Which solvable potential comes closest to the Debye-screened Cornell potential for charmonium?

In the continuum in three dimensions, H = −0.625∇² + V(r), in GeV and GeV⁻¹, for two quarks of mass 1.6, with V(r) = −0.5e^(−0.4r)/r + 0.5(1 − e^(−0.4r)). With n radial nodes, bound the level (n = 0, ℓ = 0) by pointwise comparison with solvable potentials. Errors, in brackets, are relative to the binding energy below V(∞) = 0.5.

Bounds are rounded outwards (lower ones down, upper ones up). Errors and the gap come from the printed numbers.

Let U be V plus the centrifugal term. If U − W ≥ c everywhere, min–max puts each level above c plus W's level, and U − W ≤ c puts it below. Each c is proved in interval arithmetic, for rounded parameters. Only some of the forms tried are listed. On each side the last is the best, leaving aside any that barely improves on a simpler one. Errors are measured from the middle of the node count's interval.

For n = 0, ℓ = 0, U = −0.5e^(−0.4r)/r + 0.5(1 − e^(−0.4r)), and a validated node count gives 0.3428 < E < 0.3429.
- The Coulomb form, W = 0.625[s(s − 1)/r² − b/r], has the level 0.625[−b²/(2n + 2s)²]. With s = 1 and b = 1.09: W = −0.68125/r and U − W ≥ 0.4967, tightest at r ≈ 1.5 and ∞. Adding 0.625[−(1.09/2)²] ≈ −0.1856 gives E ≥ 0.311 (20%).
- From below, the search found no gain from moving s away from 1 in the Coulomb form.
- Kratzer, with s = 1.19 and b = 1.45: W = 0.1413125/r² − 0.90625/r and U − W ≤ 0.5962, tightest at r ≈ 0.88 and 5.4. Adding 0.625[−(1.45/2.38)²] ≈ −0.2320 gives E ≤ 0.365 (14%).
- The trigonometric Rosen–Morse form, W = 0.625[s(s − 1)α²/sin²(αr) − bα cot(αr)], has the level 0.625[−b²/(2n + 2s)² + α²(n + s)²] inside a wall at π/α. With α = 0.28, s = 1.07 and b = 1.11: W = 0.0036701/sin²(0.28r) − 0.19425 cot(0.28r) and U − W ≤ 0.467, tightest at r ≈ 3.2. Adding 0.625[0.2996² − (1.11/2.14)²] ≈ −0.1121 gives E ≤ 0.355 (7.7%).
The gap is 28%. This is how far the two best curves lie from U:
r | 0.53 | 1.2 | 2.3 | 4 | 6.3
probability inside r | 2% | 15% | 49% | 85% | 98%
Coulomb, below | 0.1210 | 0.0038 | 0.0136 | 0.0474 | 0.0648
trigonometric Rosen–Morse, above | 0.0032 | 0.0118 | 0.0043 | 0.0037 | 0.0554